The Neumann gap of a polyomino of 24 squares

· · · · · · A B
· · · C D E F ·
· · · G H I J ·
· K L M N O P ·
Q R S T U V W ·
X · · · · · · ·

With ∂ψ/∂n = 0 on the boundary of these 24 unit squares, the continuum −∇² has λ₁ = 0. Bound λ₂. Where is its eigenfunction steepest?

Bounds are rounded outwards (lower ones down, upper ones up). Widths come from the printed bounds.

Let m be the mean of ψ on a square. Over adjacent pairs, Σ(m − m′)² ≤ ∫|∇ψ|², and the variance within the squares is at most ∫|∇ψ|²/π². Adding the variances between and within them gives 1/λ₂ ≤ 1/a + 1/π², where a is the gap of the squares' graph Laplacian.

Dropping CG, EI, FJ, GM, IO, JP, RS, ST, TU, UV and VW leaves a tree. Join every pair of squares by its path. By Cauchy–Schwarz, 24/a is at most the largest total length of the paths through one link.

link | smaller side | sizes | each side's summed distances to it | total length
HN | ABCDEFGHIJ | 10, 14 | 21, 35 | 10×14 + 14×21 + 10×35 = 784
MN | KLMQRSTX | 8, 16 | 18, 40 | 8×16 + 16×18 + 8×40 = 736
LM | KLQRSX | 6, 18 | 11, 57 | 6×18 + 18×11 + 6×57 = 648
DH | ABCDEF | 6, 18 | 11, 53 | 6×18 + 18×11 + 6×53 = 624
KL | KQRX | 4, 20 | 6, 76 | 4×20 + 20×6 + 4×76 = 504
DE | ABEF | 4, 20 | 6, 72 | 4×20 + 20×6 + 4×72 = 488
KR | QRX | 3, 21 | 3, 96 | 3×21 + 21×3 + 3×96 = 414
EF | ABF | 3, 21 | 3, 92 | 3×21 + 21×3 + 3×92 = 402
NO | OPVW | 4, 20 | 4, 58 | 4×20 + 20×4 + 4×58 = 392
QR | QX | 2, 22 | 1, 117 | 2×22 + 22×1 + 2×117 = 300
AF | AB | 2, 22 | 1, 113 | 2×22 + 22×1 + 2×113 = 292
OP | PW | 2, 22 | 1, 79 | 2×22 + 22×1 + 2×79 = 224
HI | IJ | 2, 22 | 1, 67 | 2×22 + 22×1 + 2×67 = 200
QX | X | 1, 23 | 0, 139 | 23 + 139 = 162
AB | B | 1, 23 | 0, 135 | 23 + 135 = 158
PW | W | 1, 23 | 0, 101 | 23 + 101 = 124
IJ | J | 1, 23 | 0, 89 | 23 + 89 = 112
LS | S | 1, 23 | 0, 85 | 23 + 85 = 108
CD | C | 1, 23 | 0, 81 | 23 + 81 = 104
OV | V | 1, 23 | 0, 81 | 23 + 81 = 104
MT | T | 1, 23 | 0, 73 | 23 + 73 = 96
GH | G | 1, 23 | 0, 69 | 23 + 69 = 92
NU | U | 1, 23 | 0, 65 | 23 + 65 = 88

So a ≥ 3/98 and λ₂ ≥ 0.0305. The full Laplacian has the diagonal (2, 1, 2, 3, 3, 3, 3, 4, 4, 3, 2, 3, 4, 4, 4, 3, 2, 3, 3, 3, 3, 3, 2, 1). With 0.129 taken off it, the pivots are 1.87, 0.337, 1.87, 2.34, 2.44, 1.08, 2.18, 2.58, 2.63, 1.07, 1.87, 2.34, 2.72, 2.54, 2.22, 0.272, 1.87, 1.59, 0.926, −3.36, 7.20, 3.79, 1.86, 0.0017. Only T's is negative, so a > 0.129 and λ₂ ≥ 0.127. From above, try a bilinear ψ with these corner values:

  ·   ·   ·   ·   ·   · −13 −14 −14
  ·   ·   ·  −3  −4  −7 −11 −13 −15
  ·   ·   ·  −2  −3  −6  −9 −10   ·
  ·  14  12   4  −1  −4  −7  −8   ·
 20  17  12   7   1  −3  −5  −6   ·
 21  19  13   7   2  −2  −5  −6   ·
 22  22   ·   ·   ·   ·   ·   ·   ·

Summed from A to X, ∫|∇ψ|² = (28 + 10 + 12 + 60 + 88 + 52 + 166 + 78 + 78 + 30 + 96 + 276 + 220 + 88 + 52 + 30 + 52 + 196 + 184 + 184 + 102 + 40 + 6 + 34)/6 = 1081/3, ∫ψ² = (5866 + 7060 + 330 + 930 + 2494 + 4186 + 88 + 480 + 1560 + 2616 + 6852 + 2892 + 382 + 154 + 838 + 1536 + 13366 + 8470 + 3514 + 742 + 60 + 526 + 1092 + 15892)/36 = 40963/18 and ∫ψ = −3/4. Without its mean, ψ gives λ₂ ≤ 0.159. On triangles of diameter h, Crouzeix–Raviart elements with Liu's correction, and conforming linear ones, give these lower and upper bounds:

h | edges | lower | upper | width/upper | time
1 | 158 | 0.137 | 0.158 | 13% | 10 ms
1/2 | 604 | 0.1430 | 0.1506 | 5.0% | 20 ms
1/4 | 2360 | 0.1451 | 0.1481 | 2.0% | 60 ms
1/8 | 9328 | 0.1460 | 0.1472 | 0.82% | 0.5 s (also bounding λ₃ to λ₆)

As the last mesh also gives λ₃ ≥ 0.341, the level is simple. An accurate trial state spends these percentages of its kinetic energy in each square, uncertified:

 ·  ·  ·  ·  ·  ·  2  1
 ·  ·  ·  1  2  3  3  ·
 ·  ·  ·  6  4  3  2  ·
 ·  4 12 11  5  2  1  ·
 4  9  9  8  5  2 <1  ·
 1  ·  ·  ·  ·  ·  ·  ·

L, M and S take 32% of it, on 13% of the area.